Cutting a C₁₃H₁₃ anion with one hexagon into fragments: lower bounds in the Hubbard model

The neutral parent is C₁₃H₁₃, with the SMILES [CH2]C(=C)C(C=C)=C1C=CC(=C)C=C1. Its 13 carbons, numbered in that order, have one π orbital each, and the 13 bonds are 1–2–3, 4–5–6, 7–8–9–10–11, 12–13, 2–4, 4–7, 7–13 and 10–12. The Hamiltonian is H = −t Σ hᵢⱼ + U Σ nᵢ↑nᵢ↓, where hᵢⱼ = Σσ (c†ᵢσ cⱼσ + h.c.) hops along a bond. Here t = 1 and U = 3, so energies are in units of t.

We bound E₀, the lowest energy of this finite lattice model with 14 π electrons, using interacting pieces of at most six atoms.

Bounds are rounded outwards (lower ones down, upper ones up). Gaps and percentages come from the printed numbers.

From above, the best determinant found, with Sᶻ = 1, gives −5.353 and a matrix-product state of bond dimension 200 gives E₀ ≤ −6.692, with a hopping energy of −13.7. For a lower bound, put xᵢ = nᵢ − 1 and qᵢ = xᵢ²/2. Since Σxᵢ = 1, the on-site terms equal 3Σqᵢ + 1.5, and any multiple μ(Σxᵢ − 1) can be subtracted. If H is cut into pieces, E₀ is at least the sum of their lowest eigenvalues, each taken over all electron numbers N and spins S (Anderson's bound).

Start with the bonds. Each term is shared equally among those of the 13 pieces that contain it. Here μ = 1.8, which leaves a constant of 3.3. Like pieces share a row.

piece | how many | N, S | energy ≥
−h₁₂ + 3q₁ + q₂ − 1.8x₁ − 0.6x₂ | 3 | 2, 0 | −1.363
−h₂₄ + q₂ + q₄ − 0.6(x₂ + x₄) | 2 | 2, 0 | −1.562
−h₄₅ + q₄ + 1.5q₅ − 0.6x₄ − 0.9x₅ | 5 | 2, 0 | −1.482
−h₅₆ + 1.5q₅ + 3q₆ − 0.9x₅ − 1.8x₆ | 1 | 2, 0 | −1.232
−h₈₉ + 1.5(q₈ + q₉) − 0.9(x₈ + x₉) | 2 | 2, 0 | −1.387

So E₀ ≥ 3.3 − 3×1.363 − 2×1.562 − 5×1.482 − 1.232 − 2×1.387 = −15.329. The pieces' ground states disagree: ⟨q₅⟩ is 0.144 in {5, 6} but 0.179 in {4, 5} (the symmetry-averaged trial state has 0.146). Moving a little of a term to the piece where it contributes the higher energy raises the sum.

The next table tunes the shares, then adds a free-electron piece that spans the whole graph (its minimum is −Σ|one-electron levels|), and then lets overlapping pieces trade terms Sᵢ·Sⱼ, xᵢxⱼ and longer hops that cancel in the sum. Each entry has its own tuned μ. A piece that lies inside a larger one is dropped. A linking piece is a bond that those rings miss, with its neighbours if that makes at most six.

pieces | how many | atoms in each | equal | tuned | free piece | trades | gap/hopping energy | seconds
bonds | 13 | 2 | −15.33 | −15.13 | −10.51 | −10.51 | 28% | 2.1
stars (an atom and its neighbours) | 9 | 3–4 | −8.71 | −7.97 | −7.97 | −7.85 | 8.5% | 3.0
connected triples | 17 | 3 | −10.18 | −9.47 | −8.88 | −8.73 | 15% | 4.9
hexagons with linking pieces | 5 | 4–6 | −8.58 | −7.46 | −7.46 | −7.29 | 4.4% | 22
connected sets of four | 24 | 4 | −10.17 | −7.81 | −7.81 | −7.57 | 6.4% | 14
bonds with all their neighbours | 9 | 4–6 | −8.82 | −7.53 | −7.53 | −7.26 | 4.1% | 21

For the bonds with all their neighbours, the three steps remove 61%, 0% and 13% of the equal shares' gap.

Here is a whole certificate on the hexagons with linking pieces, with the shares from the column “tuned” rounded. Here μ = 0.8, which leaves a constant of 2.3. A piece's slack is its mean in the trial state less its bound.

piece | copies | N, S | energy ≥ | slack
−(h₁₂ + h₂₃) − 0.7h₂₄ − 0.2h₄₅ − 0.3h₄₇ + 3(q₁ + q₃) + 2.9q₂ + 1.2q₄ + 0.1q₅ + 0.2q₇ − 0.8(x₁ + x₂ + x₃) − 0.3x₄ − 0.1x₇ | 1 | 7, 1/2 | −2.230 | 0.136
−0.2h₂₄ − 0.7h₄₅ − 0.3h₄₇ − h₅₆ + 0.1q₂ + 1.2q₄ + 2.8q₅ + 3q₆ + 0.2q₇ − 0.3x₄ − 0.8(x₅ + x₆) − 0.1x₇ | 1 | 6, 0 | −1.783 | 0.147
−0.1(h₂₄ + h₄₅) − 0.4h₄₇ − 0.3(h₇₈ + h₇,₁₃) + 0.6q₄ + 0.1(q₅ + q₈ + q₁₃) + 1.5q₇ − 0.2(x₄ + x₇) | 1 | 6, 0 | −0.927 | 0.165
−0.7(h₇₈ + h₇,₁₃) − (h₈₉ + h₁₂,₁₃) − 0.5(h₉,₁₀ + h₁₀,₁₂) + 1.1q₇ + 2.9(q₈ + q₉ + q₁₂ + q₁₃) + 0.7q₁₀ − 0.4(x₇ + x₁₀) − 0.8(x₈ + x₉ + x₁₂ + x₁₃) | 1 | 6, 0 | −3.335 | 0.247
−0.5(h₉,₁₀ + h₁₀,₁₂) − h₁₀,₁₁ + 0.1(q₉ + q₁₂) + 2.3q₁₀ + 3q₁₁ − 0.4x₁₀ − 0.8x₁₁ | 1 | 4, 1 | −1.545 | 0.132

So E₀ ≥ 2.3 − 2.230 − 1.783 − 0.927 − 3.335 − 1.545 = −7.520. The slacks add up to 0.827, which is this certificate's gap up to rounding, and 30% of that lies in the piece on {7, 8, 9, 10, 12, 13}. The best entry in the table of all the cuts gives −7.26 ≤ E₀ ≤ −6.692.